Ground state of 26 particles with the Yukawa repulsion exp(−2r)/r on a cone

26 identical classical particles lie on the cone z = 2ρ, ρ ≤ 1 (ρ is the distance from the z axis). Each of the 325 pairs adds v = exp(−2r)/r, with r the straight-line distance. Enclose the lowest energy E₀ over all configurations.

Bounds are rounded outwards (lower ones down, upper ones up). Gaps come from the printed bounds.

The tangent in r² at r = 1.8 gives v ≥ 0.050093 − 0.010776r² (rounded outwards). All points lie in a ball of squared radius 1.5625, so Σ_pairs r² ≤ 1056.25, and E₀ ≥ 4.8. A regular 26-gon at ρ = 1 has the distances 0.241, 0.479, 0.709, 0.929, 1.136, 1.326, 1.497, 1.646, 1.771, 1.87, 1.942, 1.985, 2. Unrounded, they give v = 2.56, 0.802, 0.341, 0.168, 0.0907, 0.0531, 0.0335, 0.0226, 0.0164, 0.0127, 0.0106, 0.00950, 0.00916, so E₀ ≤ 107.3.

The best of 600 numerical descents (point group Cs), with its particles grouped by place on the meridian, and with distances and energies from the unrounded positions:
particles | ρ | z | azimuths φ (°) | nearest r | Σv within
1 | 0 | 0 | – | 0.434 | 0
1 | 0.194 | 0.388 | 97 | 0.434 | 0
1 | 0.312 | 0.625 | 277 | 0.559 | 0
3 | 0.44 to 0.46 | 0.87 to 0.93 | 4 97 191 | 0.58 to 0.6 | 1.012
7 | 0.68 to 0.74 | 1.36 to 1.48 | 45 97 150 202 252 302 352 | 0.57 to 0.63 | 4.313
13 | 1 | 2 | 0 28 55 83 112 139 167 195 223 250 277 305 332 | 0.47 to 0.48 | 13.887
Pairs between rows add 22.796. The total, verified and rounded up, gives E₀ ≤ 42.008.

Let K(x, x′) = Σ_m K_m(s, s′) cos m(φ − φ′), s being the place on the meridian. If each K_m is a positive semidefinite form in a few functions of s, then Σ_ij K, with i = j included, is a sum of squares. Subtracting it and sharing the one-body terms among the pairs gives E₀ ≥ 325 min [v − 2K(x, x′) + W(x) + W(x′)] with W = −K(x, x)/25. With functions adapted to the trial configuration above, a semidefinite program picks K at sampled positions, and the minimum is then bounded rigorously on small cells that cover all positions. Its dual, the relaxed optimum, is a pair distribution that no configuration need have. The table gives its (uncertified) particle count and mean z in zones cut midway between the rows above. Gaps are relative to 26a|v′(a)| = 40.8, with a = 0.479 the median nearest distance.
functions for m = 0, 1, … | relaxed optimum | lower bound | gap | seconds
5 3 1 1 | 1.64 at ≈0, 0.04 at 0.35, 0.29 at 0.67, 5.11 at 1.07, 1.08 at 1.21, 17.84 at 1.99 | 24.6 | 43% | 8.3
6 4 3 2 2 1 | 1.89 at ≈0, 0.18 at 0.48, 1.41 at 0.68, 1.45 at 0.82, 5.79 at 1.29, 15.28 at 2 | 36.17 | 14% | 8.2
9 7 5 4 3 2 2 1 1 | 1.11 at ≈0, 1.23 at 0.46, 0.5 at 0.56, 3.2 at 0.9, 6.27 at 1.4, 13.69 at 2 | 40.86 | 2.8% | 9.3
12 10 8 7 6 5 5 4 3 2 1 1 1 | 1 at ≈0, 1.66 at 0.45, 0.26 at 0.65, 3.67 at 0.92, 6.63 at 1.44, 12.78 at 2 | 41.840 | 0.41% | 32
13 12 11 10 9 7 7 6 5 4 3 3 2 1 1 1 | 1 at ≈0, 1.65 at 0.45, 0.25 at 0.63, 3.71 at 0.92, 6.62 at 1.44, 12.77 at 2 | 41.874 | 0.33% | 41

A harmonic costs nothing on a thin ring where its own sum vanishes. On the trial's largest row, the unrounded angles give Σ_ij cos m(φ − φ′) = 0.01, 0.0007, 0.01, 0.001, 4×10⁻⁵, 0.01, 0.01, 0.0002, 0.01, 0.05, 0.02, 0.81, 166.79, 1.05 for m = 1 to 14. Of the best kernel's gap of 0.134 (with shares from unrounded values), 23% is the trial's Σ_ij K, led by m = 0 (11%) and m = 1 (5%). Passing from sampled positions to whole cells loses 54%, and the rest is pairs above the minimum.

The number n of particles with z < 1.125 is 6 in the trial and 6.61 in the best kernel's relaxed optimum. Once n is fixed, pairs with two, one or no particles there can have separate minima. For n = 6 a new kernel gives 15 × 0.124318 + 120 × 0.12825 + 190 × 0.129846 ≥ 41.925. One more kernel is made for n = 0 to 5 together and one for n = 7 to 26 together (107 s in all), and each n takes the best bound from any kernel, the earlier ones included:
n | E, at least
0 to 3 | 42.269
4 | 42.149
5 | 42.011
6 | 41.925
7 | 41.911
8 | 41.968
9 to 26 | 42.025
Bounds above 42.008 rule out all but n = 6 to 8 for a ground state. In all, 41.911 ≤ E₀ ≤ 42.008, a gap of 0.24% against the tangent's 91%.